A one-dimensional complex ABC with contact forces

The real line holds one particle A of mass 2 and charge −1, one particle B of mass 9 and charge −1 and one particle C of mass 2 and charge 3. H = Σpᵢ²/2mᵢ + Σgᵢⱼδ(xᵢ − xⱼ) over three pairs (ħ = 1), with the charges' products g(AB) = 1, g(AC) = −3 and g(BC) = −3. Is ABC stable, and where is the bottom E of its spectrum?

Decimal bounds, including those on the margin of stability, are rounded outwards (lower ones down, upper ones up). Percentages come from the printed bounds.

A pair of reduced mass μ has the cusp exp(−κ|x|), with κ = −μg: κ(AB) = −1 × 18/11 = −18/11, κ(AC) = 3 × 1 = 3 and κ(BC) = 3 × 18/11 = 54/11. So AC is bound at −½ × 3 × 3 = −9/2 and BC is bound at −½ × 54/11 × 3 = −81/11.

Hall–Post: the internal kinetic energy is the sum of the pairs' relative ones with weights (mᵢ + mⱼ)/13, and each weight divides that pair's energy. Dropping the AB repulsion leaves E ≥ −(9/2)/(4/13) − (81/11)/(11/13) = −22581/968 ≥ −23.3275.

Barta: E is at least the least Hψ/ψ of any positive ψ. The product ψ of the three cusps cancels every δ, and decays in each gap at the rate a = Σκ of the pairs spanning it. With vᵢ = −∂ᵢ ln ψ/mᵢ, the three orderings up to reflection have
ordering | a | v | Hψ/ψ = −Σ½mv² | probability
ABC | 15/11, 87/11 | −15/22, −8/11, 87/22 | −225/484 − 288/121 − 7569/484 = −4473/242 | 6/23
ACB | 15/11, 36/11 | −15/22, −21/22, 4/11 | −225/484 − 441/484 − 72/121 = −477/242 | 29/46
BAC | 36/11, 87/11 | −4/11, −51/22, 87/22 | −72/121 − 2601/484 − 7569/484 = −5229/242 | 5/46
The least value, in BAC, proves E ≥ −5229/242 ≥ −21.6075. The probabilities go as 1/Πa, and averaging gives E ≤ −387/46 ≤ −8.4130.

The v need not be a gradient. Squaring ∂ᵢ + mᵢvᵢ proves E ≥ −max Σ½mv² whenever the separation speeds of two neighbours, before and after their exchange, add up to at least −2g: −2 for AB, 6 for AC and 6 for BC. The optimum rounds to this, with v reversed and negated in mirror images.
ordering | v | Σ½mv²
ABC | −0.51, −0.59, 3.17 | 11.87545
ACB | −2.57, −1.37, 0.87 | 11.88785
BAC | −0.15, −2.07, 2.73 | 11.83905
In ABC, for instance, AB has −0.08 − 1.92 = −2 with BAC and BC has 3.76 + 2.24 = 6 with ACB. Hence E ≥ −11.88785.

For an upper bound, let the rate in a gap depend freely on the two groups that it separates: a = 2.8 for A–BC, 5.1 for B–AC and 7 for C–AB.
ordering | probability | v | Σ½mv² | contacts Σga
ABC | 0.3423 | −1.4, −7/15, 3.5 | 15.19 | 2.8 − 21 = −18.2
ACB | 0.4698 | −1.4, −1.15, 17/30 | 4.728 | −8.4 − 15.3 = −23.7
BAC | 0.1879 | −17/30, −0.95, 3.5 | 14.60 | 5.1 − 21 = −15.9
The unrounded entries give E ≤ −10.1882, and sums of 3, 8 and 24 such functions give −10.4331, −10.6009 and −10.6348 (0.78 s).

Against E ≤ −10.6348, relative gaps are 119% for Hall–Post, 103% for Barta and 12% for the unrounded v, whose bound is −11.8686 (7 ms). Dropping the AB repulsion lowers that to −13.341. Uncertified, the optimum's multipliers (and the trial state) give probability 0.315 (0.422) to ACB, 0.390 (0.373) to ABC and 0.295 (0.205) to BAC, while ⟨δ⟩ is 0.79 (1.73) for AB, 3.23 (2.82) for AC and 4.95 (4.86) for BC.

Thresholds are −81/11 for A + BC, −9/2 for B + AC and 0 for C + AB. So ABC is stable, by at least 3.2711 and at most 4.5050, against A + BC.